Weighted clusters for the mixed-spin (1, 1/2) XXZ model on a modulated honeycomb lattice, J = (1, −1, 0.4), Δ = −0.5

Spins 1 (A sites) and 1/2 (B sites) sit on an infinite honeycomb lattice with a periodic pattern of couplings. Its 2D cell has four sites (A1, A2, B1, B2), and B1(1,0) is B1 shifted by (1,0) cells. Each cell's six bonds form three symmetry classes:
class 1, J₁ = 1: A1–A2 (making dimers)
class 2, J₂ = −1: A1–B1, A1–B1(1,0), A2–B2, A2–B2(1,0) (making chains)
class 3, J₃ = 0.4: B1–B2(0,−1) (making dimers)
H = Σ J (SˣᵢSˣⱼ + SʸᵢSʸⱼ + Δ SᶻᵢSᶻⱼ) counts each bond once, with Δ = −0.5 and ħ = 1. Bound the ground-state energy per site, e.

Bounds are rounded outwards (lower ones down, upper ones up), and the levels in the term-by-term sum down. Gaps and percentages come from the printed numbers.

Let t₁, t₂, t₃ be the means of ⟨SˣSˣ + SʸSʸ⟩ over each class and z₁, z₂, z₃ those of ⟨SᶻSᶻ⟩ over each class. Then e = 0.25 t₁ − t₂ + 0.1 t₃ − 0.125 z₁ + 0.5 z₂ − 0.05 z₃. One bond splits by its total Sᶻ, with levels 0.25 ± √2.0625, 0.5, −1, 1, −0.5 in class 1; −0.125 ± √0.515625, 0.25 in class 2; −0.15, 0.25, −0.05 in class 3. Term by term, e ≥ −(1/4) × 1.1862 − 0.8431 − (1/4) × 0.15 > −1.1772.

Any state bounds e from above. These repeat a unit along the given cell vectors, perhaps with commuting or disjoint gates on top, so that interval arithmetic can evaluate them on the infinite lattice.
optimized unit | repeated by | e ≤
four unentangled spins | (1,0) (0,1) | −0.775 + 10⁻⁶
four spins with 6 commuting gates exp(−iθSᶻSᶻ), one a bond, in local axes | (1,0) (0,1) | −0.8616
one 12-site cluster | (3,0) (0,1) | −0.8613
one 12-site cluster joined by two 3-site gates | (3,0) (0,1) | −0.8770

For Anderson's cluster bound, spread one cell's total couplings, 1 for t₁, −4 for t₂, 0.4 for t₃, −0.5 for z₁, 2 for z₂ and −0.2 for z₃, over the matching terms in a cluster, to make an operator W. Averaged over its symmetry copies, ⟨W⟩ = 4e in the ground state, so e ≥ λ/4 for its lowest eigenvalue λ. The weights can be tuned, and other terms added with weights that cancel over equivalent places, since neither changes that average. These are five of 31 clusters tried with tuned weights, each the best trade-off of bound and simplicity in its size range, except IV, picked as a weaker contrast:
I, a class-2 bond with three of its four neighbours: A1, B1, A1(−1,0), A2, B2(0,−1)
II, a class-2 bond with its four neighbours and one further site: A1, B1, A1(−1,0), B1(1,0), A2, B2(0,−1), B2
III, B1 with its three neighbours and five further sites: B1, B2(0,−1), A1, A1(−1,0), A2, A2(−1,0), B2, B1(1,0), B1(−1,0)
IV, a class-1 bond with its four neighbours and four further sites: A1, A2, B1, B2, B1(1,0), B2(1,0), B1(0,1), B2(0,−1), B1(1,1), B2(1,−1)
V, a hexagon with its six neighbours: A1, A2, B2, A2(−1,0), A1(−1,0), B1, B1(0,1), B2(0,−1), B1(1,0), B1(−1,0), B2(1,0), B2(−1,0)

The table has certified lower bounds on e, with the number of free weights in brackets. The gap is from a row's best bound to the best trial state's energy, relative to that energy's magnitude, 0.8770.
cluster | sites | bonds by class | equal weights | tuned weights | added one- and two-site terms | added three-site terms | gap | seconds
I | 5 | 1+2+1 | −0.9554 | −0.9532 (2) | −0.9503 (6) | −0.9503 (12) | 8.4% | 0.2
II | 7 | 1+4+1 | −0.9670 | −0.9280 (6) | −0.9206 (16) | −0.9202 (44) | 4.9% | 0.8
III | 9 | 2+6+1 | −0.9337 | −0.9117 (4) | −0.9059 (12) | −0.9058 (39) | 3.3% | 2
IV | 10 | 1+4+4 | −0.9776 | none free | −0.9774 (2) | none free | 11% | 0.5
V | 12 | 2+8+2 | −0.9293 | −0.9025 (2) | −0.9005 (6) | not run | 2.7% | 7
On V, tuned weights close 51% of the gap from −0.9293 and added one- and two-site terms 3.8%. The 9 sites of III beat the 10 of IV by 0.0716.

Number the sites of V from 1 to 12. Each row's terms share its weight evenly.
for | terms | equal weight | mean in a ground state of that W | tuned weight
t₁ | 1–2, 4–5 | 1 | −0.960 | 1
t₂ | 1–6, 2–3, 3–4, 5–6 | −2 | 0.546 | −3.9
t₂ | 1–9, 2–11, 4–12, 5–10 | −2 | 0.655 | −0.1
t₃ | 3–7, 6–8 | 0.4 | −0.225 | 0.4
z₁ | 1–2, 4–5 | −0.5 | −0.082 | −0.5
z₂ | 1–6, 2–3, 3–4, 5–6 | 1 | −0.116 | 0.6
z₂ | 1–9, 2–11, 4–12, 5–10 | 1 | −0.192 | 1.4
z₃ | 3–7, 6–8 | −0.2 | −0.011 | −0.2
Equal weights let t₂ be 0.546 on 1–6 but 0.655 on the equivalent 1–9. Tuning gives these two terms the weights −0.98 and −0.025, and both means become 0.578 in a mixture of the tuned W's lowest states. For total Sᶻ = 0, 1, 2, 3, 4, W's lowest levels are −3.6099, −3.6048, −3.5764, −3.4623, −3.1856, and no other sector goes below the least of them. With these rounded weights, interval Cholesky factorization proves W ≥ −3.6100, so e ≥ −0.9025.

That optimum still tells apart operators that the lattice makes equivalent. Added terms equalize the set below, the best of up to four tried, using one of the four further free weights.
added terms | mean beforehand | weight
SˣSˣ + SʸSʸ on 1–3, 2–6, 3–5, 4–6 | −0.449 | 0.4
SˣSˣ + SʸSʸ on 1–11, 2–9, 4–10, 5–12 | −0.481 | −0.4
The eight earlier weights are now 1, −3.4, −0.6, 0.4, −0.5, 1.2, 0.8, −0.2. With this rounding, W ≥ −3.6038, so e ≥ −0.9010, a gain of 0.0015. The table's −0.9005 comes from a separate certificate, with all six free weights tuned to seven decimals.

The best lower bound is the table's entry for V with added one- and two-site terms, whose certificate isn't printed. So −0.9005 ≤ e ≤ −0.8770, which is 0.1020 to 0.1255 below the unentangled state's −0.775. Quantum Monte Carlo on 960 sites at temperature 1/20 gives an uncertified −0.8805 ± 0.0003, 85% of the way from the lower bound to the upper.
uncertified mean | optimum of cluster V | best trial state | difference × coefficient in e
t₁ | −1.0371 | −1.0230 | 0.0035
t₂ | 0.5758 | 0.5609 | 0.0149
t₃ | −0.2205 | −0.1809 | 0.0040
z₁ | −0.1132 | −0.0999 | −0.0017
z₂ | −0.1154 | −0.1096 | 0.0029
z₃ | −0.0057 | 0.0000 | −0.0003
The last column adds up to 0.0233, which differs from cluster V's gap of 0.0235 owing to rounding.

Retuning cluster III, without added terms, at other values of Δ gives these bounds, beside some of its uncertified means:
Δ | e ≥ | z₁ | z₂ | z₃
−1.1 | −1.0334 | 0.70 | −0.36 | 0.16
−0.9 | −0.9635 | 0.02 | −0.17 | 0.03
−0.7 | −0.9340 | −0.06 | −0.14 | 0.01
−0.3 | −0.8946 | −0.14 | −0.11 | −0.01
−0.1 | −0.8820 | −0.18 | −0.10 | −0.02
0.3 | −0.8683 | −0.23 | −0.07 | −0.03
Used as a trial state at another Δ, the original ground state has energy e + (0.25 z₁ − z₂ + 0.1 z₃)(Δ + 0.5), which can't be below that row's bound. Since e ≤ −0.8770, Δ = 0.3 gives 0.25 z₁ − z₂ + 0.1 z₃ ≥ (−0.8683 + 0.8770)/0.8 ≥ 0.010 and Δ = −0.9 gives 0.25 z₁ − z₂ + 0.1 z₃ ≤ (−0.9635 + 0.8770)/(−0.4) ≤ 0.217.